A spin-4 Bose gas with collision energies 2, 5, 4, 0, 5: bounds for all particle numbers

N bosons of spin f = 4 share one spatial mode, so each has 9 states. With n_F the number of pairs of total spin F = 0, 2, 4, 6, 8,
H = 2 n₀ + 5 n₂ + 4 n₄ + 5 n₈.
Bound the ground-state energy E_N for every N, and the energy per pair e = lim 2E_N/N².

Bounds are rounded outwards (lower ones down, upper ones up), and the certificate's constant and x_F terms down. Gaps and percentages come from the printed numbers.

The energy per pair is linear in the fractions x_F of pairs with each F, and any condensate bounds it from above. In one Zeeman state the x_F are squared Clebsch–Gordan coefficients, and the energies are about 5 for |4⟩, 2.667 for |3⟩, 3.413 for |2⟩, 3.760 for |1⟩ and 3.495 for |0⟩. The lowest has x = (0, 0, 0, 7/15, 8/15). Among all superpositions of two Zeeman states, the following have the two lowest interior minima. The state √p |3⟩ + √(1 − p) |−3⟩ has (8/3) p² + (8/3) (1 − p)² + (6263/1287) p(1 − p), which is 13127/5148 ≤ 2.550 at p = 1/2. The state √p |3⟩ + √(1 − p) |−1⟩ has at most (8/3) p² + 3.7596 (1 − p)² + (630/143) p(1 − p), which is at most 2.561 at p = 0.77. Varying all 9 amplitudes gives e ≤ 2.419, with x ≈ (0.11111, 0, 0.22844, 0.40404, 0.25641).

For k = 1, …, 8, the rank-k multipole's square, N + 2 Σ R_k(F) n_F with the 6j symbol R_k(F) = 9{4 4 F; 4 4 k}, isn't negative. So G_k = Σ R_k(F) x_F ≥ −1/(N − 1), which tends to 0. Minimizing over the x_F under such conditions bounds e from below. Start from e ≥ 0 at x₆ = 1, and each time impose the violated one that gains most. Bounds come from the unrounded minima.
1. G₃ = (−770 x₀ − 167 x₂ + 365 x₄ − 119 x₆ + 196 x₈)/770 is −0.155 there. Imposing G₃ ≥ 0 gives e ≥ 0.983, at x₄ = 119/484 and x₆ = 365/484. In its place, G₂ (which was −0.51) would give 0.678.
2. G₂ = (1540 x₀ + 883 x₂ − 230 x₄ − 791 x₆ + 784 x₈)/1540 is −0.424 there. Imposing G₂ ≥ 0 gives e ≥ 2.321, at x₀ = 2/57, x₆ = 88/171 and x₈ = 77/171. In its place, G₁ (which was −0.085) would give 1.167.
3. G₇ = (−1430 x₀ + 364 x₂ + 560 x₄ + 76 x₆ + x₈)/1430 is −0.00742 there. Imposing G₇ ≥ 0 gives e ≥ 2.340, at x₀ ≈ 0.031, x₂ ≈ 0.013, x₆ ≈ 0.513 and x₈ ≈ 0.443.
All 8 now hold. As Σ x_F = 1,
2 x₀ + 5 x₂ + 4 x₄ + 5 x₈ ≥ 2.3405 + 1.98 G₃ + 4.23 G₂ + 2.6 G₇ + 0.0095 x₀ + 0.3345 x₄,
so for every N, 2.3405 N(N − 1) − 8.81 N ≤ 2E_N ≤ 2.419 N(N − 1). This certificate is rounded.

Unrounded, the best condensate has G₁ ≈ 0, G₂ ≈ 0, G₃ ≈ 0, G₄ ≈ 0.23, G₅ ≈ 0, G₆ ≈ 0.28, G₇ ≈ 0, G₈ ≈ 0.14. With its energy rounded up to 2.419, the excess of 0.0785 over 2.3405 comes from the certificate's terms (multiplier times value in the unrounded state), led by 0.3345·0.228 for x₄ (97%). The other 3% is rounding and smaller terms.

Any q of the bosons have at least the q-particle ground energy, so that energy per pair also bounds e. It can be taken for the plain H, or after subtracting the best multiples of the G_k.
q | levels | e ≥, plain | e ≥, with G_k | gap | time
2 | 5 | 0.000 | 2.340 | 9.1% | 1 ms
3 | 13 | 1.276 | 2.343 | 8.7% | 0.2 s
4 | 33 | 1.609 | 2.343 | 8.7% | 0.3 s
6 | 151 | 1.948 | 2.347 | 8.3% | 0.5 s
8 | 526 | 2.082 | 2.351 | 7.8% | 1 s
Gaps are shares of 148/45 − 2.419, the gain over the mean pair energy. So 2.351 ≤ e ≤ 2.419, with the lower bound from the row q = 8, whose own certificate isn't printed. With the energy capped at that upper bound, the linear program proves that the optimal condensate has 0.013 ≤ x₀ and a spin per boson, √(20 G₁), of at most 2.80.

At finite N, the bounds on E_N are:
N | ≥ (same certificate) | ≥ (linear program at this N) | ≤ (diagonalization) | ≤ (condensate)
6 | 8.6 | 13.4 | 29.3 | 36.3
8 | 30.2 | 36.5 | 58.4 | 67.8
9 | 44.6 | 51.5 | 76.5 | 87.1
12 | 101.6 | 110.4 | 145.1 | 159.7
16 | 210.3 | 221.6 | 270.6 | 290.3